Quantum bond vibrations in a C₁₈H₁₂ skeleton with one four-membered ring, one six-membered ring and two seven-membered rings

In a Su–Schrieffer–Heeger model without Coulomb terms, 18 π electrons in all, each of spin ½, move on 18 carbon atoms, bonded along 1–2–3–4–5–6–7–1, 2–18–17–3, 4–12–11–10–9–8–5, 10–16–15–14–13–11. The one-electron matrix h has −t on each of the 21 bonds, and each t is the coordinate of its own untruncated oscillator, with the potential (t − 1)²/κ and the quantum ω. In units of an unstrained bond's hopping, κ = 0.4 and ω = 0.1. Enclose the ground energy E, counted from the free oscillators' zero-point energy.

Bounds are rounded outwards (lower ones down, upper ones up), and both terms of a bond's energy are rounded so as to lower it. The tables' gaps come from the printed numbers.

At t = 1, det(x + h) = x¹⁸ − 21x¹⁶ + 178x¹⁴ − 787x¹² − 4x¹¹ + 1963x¹⁰ + 38x⁹ − 2793x⁸ − 118x⁷ + 2172x⁶ + 150x⁵ − 819x⁴ − 72x³ + 111x² + 8x − 1. The occupied Hückel levels are −2.477, −2.215, −1.835, −1.531, −1.390, −1.197, −0.840, −0.480, −0.067, which before rounding give −24.063. A Lewis structure that doubles 1–7, 2–18, 3–17, 4–12, 5–6, 8–9, 10–16, 11–13, 14–15, at t = 1.4, gives E ≤ −9·2.4 = −21.6.

At any geometry the electrons' energy is at least −tr|X|, with X = h − μ, and tr|X| ≤ tr(A + XA⁻¹X)/2 for every matrix A > 0. That is quadratic in the t's, so H lies above a set of softened harmonic oscillators. For μ = 0 and a diagonal A, each atom adds −A/2. A bond gains −ct², with c the mean of 1/A on its two atoms, and its ground energy is −c/(1 − κc) + (ω/2)(√(1 − κc) − 1).
A = 1.9, as in McClelland's bound, gives E ≥ −18·0.95 − 21(0.6667 + 0.0056) = −31.2183. Better, take A = 1.8 on the twelve atoms with two bonds and 2.2 on the six atoms with three bonds:
seven bonds of type 2–2: c = 5/9, 1 − κc = 7/9, energy −0.7143 − 0.006
ten bonds of type 2–3: c = 50/99, 1 − κc = 79/99, energy −0.633 − 0.0054
four bonds of type 3–3: c = 5/11, 1 − κc = 9/11, energy −0.5556 − 0.0048
So E ≥ −(12·1.8 + 6·2.2)/2 − 7·0.7203 − 10·0.6384 − 4·0.5604 = −31.0677.

From above, relaxing the bonds to t = 1 + κp, with p the bond order, moves the levels to −3.00, −2.71, −2.25, −1.93, −1.74, −1.48, −1.07, −0.60, −0.14, at an elastic cost of 2.893. From the unrounded levels, that determinant gives E ≤ −26.940, and mixing in states with one phonon and one electron–hole pair gives E ≤ −26.994 (30 ms). The unrounded levels' HOMO–LUMO gap goes from 0.210 to 0.354. The tables give upper minus lower bound relative to the upper bound's gain over Hückel, here 2.931. The choice A = |X|, with μ at the Fermi level, makes the inequality exact at one geometry. At the relaxed one its diagonal is 1.60, 1.78, 1.68, 1.92, 1.86, 1.58, 1.60, 1.59, 1.55, 1.92, 1.95, 1.44, 1.60, 1.67, 1.65, 1.62, 1.45, 1.38. The first two rows are worked above, and the last bound is a separate certificate with a full matrix A.
A | E ≥ | gap
a number | −31.2183 | 144%
by number of bonds | −31.0677 | 139%
|X| with every t ≈ 1.23 | no bound: the oscillators are unstable | undefined
|X| at the relaxed geometry | no bound: the oscillators are unstable | undefined
optimized (30 ms) | −27.232 | 8.1%

The optimized A leaves frequencies of 0.31 to 0.91 times ω. Against the determinant it loses 0.292, 11% of that in the potential's minimum and 89% in zero-point energy, while the phonon admixture gains 0.054. Uncertified:
bonds | Hückel p | relaxed t | mean t in the lower bound
1–2, 6–7 | 0.71 | 1.29 | 1.28
1–7 | 0.56 | 1.22 | 1.22
2–3 | 0.22 | 1.06 | 1.10
2–18 | 0.54 | 1.23 | 1.19
3–4 | 0.59 | 1.24 | 1.23
3–17 | 0.59 | 1.25 | 1.21
4–5 | 0.43 | 1.16 | 1.17
4–12 | 0.56 | 1.23 | 1.23
5–6, 11–13 | 0.54 | 1.21 | 1.22
5–8 | 0.59 | 1.24 | 1.22
8–9 | 0.67 | 1.27 | 1.28
9–10 | 0.56 | 1.23 | 1.21
10–11 | 0.47 | 1.19 | 1.19
10–16 | 0.56 | 1.22 | 1.23
11–12 | 0.60 | 1.24 | 1.23
13–14 | 0.73 | 1.30 | 1.29
14–15 | 0.59 | 1.23 | 1.24
15–16 | 0.72 | 1.30 | 1.28
17–18 | 0.56 | 1.22 | 1.25

one change | range of relaxed t | E ≥, relaxed A | E ≥, optimized A | E ≤ | gap
ω = 0.03 | as above | unstable | −27.040 | −26.957 | 2.9%
ω = 0.3 | as above | unstable | −27.697 | −27.081 | 20%
ω = 0.5 | as above | unstable | −28.103 | −27.151 | 31%
ω = 1 | as above | unstable | −29.006 | −27.286 | 53%
κ = 0.1 | 1.02 to 1.07 | −24.871 | −24.866 | −24.795 | 9.7%
κ = 0.2 | 1.04 to 1.15 | −25.674 | −25.658 | −25.528 | 8.9%
κ = 0.3 | 1.05 to 1.22 | unstable | −26.446 | −26.260 | 8.5%
κ = 1.2 | 0.96 to 2.07 | unstable | −33.603 | −32.940 | 7.5%
κ = 1.5 | 0.95 to 2.39 | unstable | −36.032 | −35.300 | 6.5%